Bound states of a network with nine attractive vertices and two leads

The wires are AB, BC, BD, DG, GI, HJ, HK, JL of length 1; CE, DE, DF, FH of length 2. Half-infinite leads start at C and I. A continuous ψ has the energy ∫ψ′² + Σαψ(vertex)², with α = −3 at C, E, F and J; α = −2 at B, G, I, K and L; α = 0 at A and H; α = 2 at D. Count the levels λ = −κ² below the continuum, and bound them.

Bounds on λ and κ are rounded outwards (lower ones down, upper ones up), and for the supersolution κ coth κℓ is rounded down and κ/sinh κℓ up. Percentages and factors come from the printed bounds, and are rounded up.

For given vertex values, named after the vertices, the least energy is approached with ψ linear on the wires and nearly constant on the leads:

A² + B² − 3C²/2 + 5D² − 2E² − 2F² + 5H²/2 − I² − J² − K² − L² − 2AB − 2BC − 2BD − CE − DE − DF − 2DG − FH − 2GI − 2HJ − 2HK − 2JL
= (A − B)² − (I + G)² + (G − D)² − (K + H)² − (L + J)² − (3/2)(C + 2B/3 + E/3)² + (2/3)(B − 3D/2 + E/2)² − 2E² + (5/2)(D − F/5)² − (21/10)(F + 5H/21)² + (76/21)(H − 21J/76)² − (21/76)J².

With seven negative squares, there are exactly seven negative levels.

Cutting every wire at its midpoint lowers all levels, and forcing ψ = 0 at a vertex's neighbours raises the lowest. Either way, each attractive vertex is left at the centre of a star, whose κ solves one equation.

vertex | cut star | pinned star
B | κ[3 tanh(κ/2)] = 2, κ ≤ 1.223 | unbound: Σ1/ℓ = 3 ≥ 2
C | κ[1 + tanh(κ/2) + tanh(κ)] = 3, κ ≤ 1.249 | κ[1 + coth(κ) + coth(2κ)] = 3, κ ≥ 0.854
E, F | κ[2 tanh(κ)] = 3, κ ≤ 1.622 | κ[2 coth(2κ)] = 3, κ ≥ 1.49
G | κ[2 tanh(κ/2)] = 2, κ ≤ 1.544 | unbound: Σ1/ℓ = 2 ≥ 2
I | κ[1 + tanh(κ/2)] = 2, κ ≤ 1.279 | κ[1 + coth(κ)] = 2, κ ≥ 0.796
J | κ[2 tanh(κ/2)] = 3, κ ≤ 1.981 | κ[2 coth(κ)] = 3, κ ≥ 1.28
K, L | κ[tanh(κ/2)] = 2, κ ≤ 2.4 | κ[coth(κ)] = 2, κ ≥ 1.91

So −5.76 ≤ λ₁ ≤ −3.64.

For given vertex values, the least energy plus κ²∫ψ² is a quadratic form. Its matrix Q has the diagonal α + κ×(leads) + Σκ coth κℓ and the off-diagonals −κ/sinh κℓ. At κ = 2.14, (κ coth κℓ, κ/sinh κℓ) is (2.200, 0.511) for ℓ = 1; (2.140, 0.060) for ℓ = 2. Rounded down and applied to (1, 1, 1, 1, 1, 1, 1, 1, 1, 9, 3, 23), Q gives

A: 2.200×1 − 0.511×1 = 1.689
B: 4.600×1 − 0.511×(1 + 1 + 1) = 3.067
C: 3.480×1 − 0.511×1 − 0.060×1 = 2.909
D: 10.680×1 − 0.511×(1 + 1) − 0.060×(1 + 1) = 9.538
E: 1.280×1 − 0.060×(1 + 1) = 1.16
F: 1.280×1 − 0.060×(1 + 1) = 1.16
G: 2.400×1 − 0.511×(1 + 1) = 1.378
H: 6.540×1 − 0.060×1 − 0.511×(9 + 3) = 0.348
I: 2.340×1 − 0.511×1 = 1.829
J: 1.400×9 − 0.511×(1 + 23) = 0.336
K: 0.200×3 − 0.511×1 = 0.089
L: 0.200×23 − 0.511×9 = 0.001

Such a positive vector with no negative row (a supersolution) makes Q positive semidefinite, so λ₁ ≥ −4.5796. In general Q has one negative pivot for each level below −κ². Take the pivots from A to L.

At κ = 2.136 they are 2.20, 4.47, 3.41, 10.6, 1.27, 1.27, 2.37, 6.53, 2.22, 1.35, 0.155, 0.0014, and at 2.135 the negative one is L's −5.6×10⁻⁵, so −4.5625 ≤ λ₁ ≤ −4.5582.
At κ = 1.974 they are 2.05, 4.00, 2.92, 9.97, 0.948, 0.950, 2.07, 6.07, 1.87, 1.05, −0.0023, 0.075, and at 1.973 the negative ones are K's −0.0033 and L's −0.019, so −3.8967 ≤ λ₂ ≤ −3.8927.
At κ = 1.503 they are 1.66, 2.68, 1.49, 8.13, 0.0024, 0.014, 1.10, 3.14, 0.696, 0.158, −0.666, −2.70, and at 1.502 the negative ones are F's −0.013, K's −0.49 and L's −2.4, so −2.2591 ≤ λ₃ ≤ −2.2560.
At κ = 1.496 they are 1.65, 2.66, 1.47, 8.10, −0.012, 0.0051, 1.25, 0.353, 0.686, −1.24, 0.039, −19.8, and at 1.495 the negative ones are E's −0.014, H's −2.8, K's −0.24 and L's −1.1, so −2.2381 ≤ λ₄ ≤ −2.2350.
At κ = 1.245 they are 1.47, 1.99, 0.671, 7.02, −0.553, −0.482, 0.856, 4.29, 0.0013, −0.204, −0.572, 3.00, and at 1.244 the negative ones are E's −0.56, F's −0.48, I's −0.0022, J's −0.20 and K's −0.57, so −1.5501 ≤ λ₅ ≤ −1.5475.
At κ = 1.032 they are 1.33, 1.46, −0.055, 10.6, 0.014, −1.07, −0.996, 3.82, 1.07, −0.522, −0.788, 0.805, and at 1.031 the negative ones are C's −0.058, E's −0.021, F's −0.76, I's −0.0010, J's −0.39 and K's −0.71, so −1.0651 ≤ λ₆ ≤ −1.0629.
At κ = 0.578 they are 1.11, 0.519, −2.33, 5.18, −1.52, −1.62, 0.049, 3.02, −18.8, −1.08, −1.11, 0.00072, and at 0.577 the negative ones are C's −2.3, E's −1.5, F's −1.6, I's −19, J's −1.1, K's −1.1 and L's −0.00010, so −0.3341 ≤ λ₇ ≤ −0.3329.

Against those upper bounds, κ² of the deepest cut stars overstates the binding energies by at most 27%, 48%, 74%, 18%, 71%, a factor of 2.3 and a factor of 5.0, and the supersolution, with κ set just above the numerical ground state's, overstates the first by at most 0.47%.

With R the inverse of the zero-energy form's matrix, changing one α by −1/Rᵥᵥ makes that form singular, and a level passes through zero.

vertex | α | Rᵥᵥ | the count becomes
A | 0 | 181/56 | 8 for α < −56/181 ≈ −0.309
B | −2 | 125/56 | 8 for α < −306/125 ≈ −2.45
C | −3 | 8/21 | 8 for α < −45/8 ≈ −5.63
D | 2 | 8/21 | 8 for α < −5/8 ≈ −0.625
E | −3 | −1/2 | 6 for α ≥ −1
F | −3 | −10/21 | 6 for α ≥ −9/10 ≈ −0.900
G | −2 | 29/21 | 8 for α < −79/29 ≈ −2.72
H | 0 | 0 | 7 for every α
I | −2 | 8/21 | 8 for α < −37/8 ≈ −4.63
J | −3 | −76/21 | 6 for α ≥ −207/76 ≈ −2.72
K | −2 | −1 | 6 for α ≥ −1
L | −2 | −97/21 | 6 for α ≥ −173/97 ≈ −1.78